Six s and d bosons between the U(5), O(6) and SU(3) limits: the lowest L = 2 level

In the interacting boson model of a nucleus, six bosons occupy one s and five d states. With n_d the number of d bosons, d̃_m = (−1)^m d_(−m) and T_k = [d† × d̃] coupled to rank k,
H = 50 n_d − Q·Q, Q = d†s + s†d̃ − 0.2 (√7/2) T₂,
in units of the quadrupole strength. Bound E, the lowest energy with angular momentum L = 2.

After allowing for any numerical error, bounds are rounded outwards (lower ones down, upper ones up), and gaps come from the printed numbers. In the pair matrices, diagonal elements are rounded down, and the others away from zero.

Q = 0.8 Q′ + 0.2 Q″ mixes generators of O(6) and SU(3), so Q·Q = 0.8 Q′·Q′ + 0.2 Q″·Q″ − 0.28 T₂·T₂. In the labels σ of O(6) and τ of O(5), Q′·Q′ = σ(σ + 4) − τ(τ + 3), while Q″·Q″ = C/2 − 3L(L + 1)/8 with the SU(3) Casimir C = λ² + μ² + λμ + 3λ + 3μ, and T₂·T₂ = [4n_d(n_d + 5) − 4τ(τ + 3) + L(L + 1)]/14. So at L = 2, H = f − 0.8 σ(σ + 4) − 0.1 C, with f = 50.4 n_d + 0.08 n_d² + 0.72 τ(τ + 3) + 0.57, and E is at least the sum of the parts' minima. This L allows τ = 1, 2, 4, 5 with n_d = τ, τ + 2, …, and f is least at n_d = 1, τ = 1. With σ ≤ 6 and C ≤ 12·15 (at λ = 12, μ = 0), E ≥ 53.93 − 48 − 18 ≥ −12.07. The first two parts both conserve τ, and together are tridiagonal in n_d, since σ(σ + 4) = 6·10 − P†P with P = d̃·d̃ − s². At τ = 1 the diagonal is (21.93, 123.37, 238.25) and the off-diagonal −0.8·(√280, √216), with no eigenvalue below 20.18. Next, τ = 2 has none below 69.22, τ = 4 none below 176.93 and τ = 5 none below 235.37. So E ≥ 20.18 − 18 ≥ 2.18.

H is also a sum over 15 pairs, once one-body terms are shared among 5 partners. On the pair states (s², d²) of spin 0, (sd, d²) of spin 2 and d² of spin 4, the pair Hamiltonian, rounded so that its lowest eigenvalues can only fall, is [−2, −4.4722; −4.4722, 19.432], [6.786, 0.7484; 0.7484, 19.602] and 19.532, with lowest eigenvalues ≥ −2.8958, 6.7424 and 19.532. So E ≥ 15·(−2.8958) ≥ −43.44. Fixing ⟨L·L⟩ = 6 gives −24.42.

Squares of one-body operators can't be negative, so they can be subtracted from H first, as can any multiple of L·L − 6, which vanishes in this sector. The best choice, rounded, is O₁†·O₁ + 1.88 (L·L − 6), with O₁ = −0.3 d†s + 2.3 s†d̃. The pair matrices become [−1.428, −1.3864; −1.3864, 36.116], [−1.246, 0.7484; 0.7484, 25.006] and −1.384, with lowest eigenvalues ≥ −1.4792, −1.2674 and −1.384. So E ≥ 15·(−1.4792) ≥ −22.19. Unrounded, the bound is −21.97. Reoptimized, it falls to −24.42 without the squares of rank 2, while any other one kind can be left out to these digits.

The lowest L = 2 states of the three symmetry limits, and diagonalization (41 states), give upper bounds. The relaxations' moments are uncertified.
source | bound on E | ⟨n_d⟩ | ⟨n_d²⟩ | ⟨Q·Q⟩
U(5) vibrator | ≤ 13.94 | 1.00 | 1.00 | 36.07
O(6) γ-soft rotor | ≤ 65.09 | 2.43 | 7.43 | 56.34
SU(3) rotor | ≤ 133.68 | 3.73 | 15.38 | 52.69
diagonalization | ≤ 11.09 | 1.06 | 1.22 | 41.69
with squares (40 ms) | ≥ −21.97 | 0.27 | 1.53 | 35.32
pairs and L·L (20 ms) | ≥ −24.42 | 0.35 | 2.12 | 42.04
So 2.18 ≤ E ≤ 11.09, with the lower bound from the tridiagonal matrices. Relative to the quadrupole energy 41.69, the gaps are 56% for the separate Casimirs, 21% for the tridiagonal bound, 85% for pairs with ⟨L·L⟩ fixed and 79% with squares. Those last two fix only the mean of L·L, and mixing 1/26 of the true L = 12 level into the L = 0 one meets that at the energy (1/26)·292.98 + (25/26)·(−33.21) ≈ −20.66, which no positivity condition could exclude.

Two lower bounds and the upper bound, for even L up to 8:
L | tridiagonal | with squares | E ≤
0 | −44.01 | −33.24 | −33.21
2 | 2.18 | −21.97 | 11.09
4 | 52.55 | 5.57 | 59.68
6 | 106.93 | 51.76 | 112.33
8 | 165.20 | 115.24 | 168.85
E(2) − E(0) lies between 35.39 and 44.33, and the ratio [E(4) − E(0)]/[E(2) − E(0)] between 1.93 and 2.63, which excludes a rigid rotor's 10/3.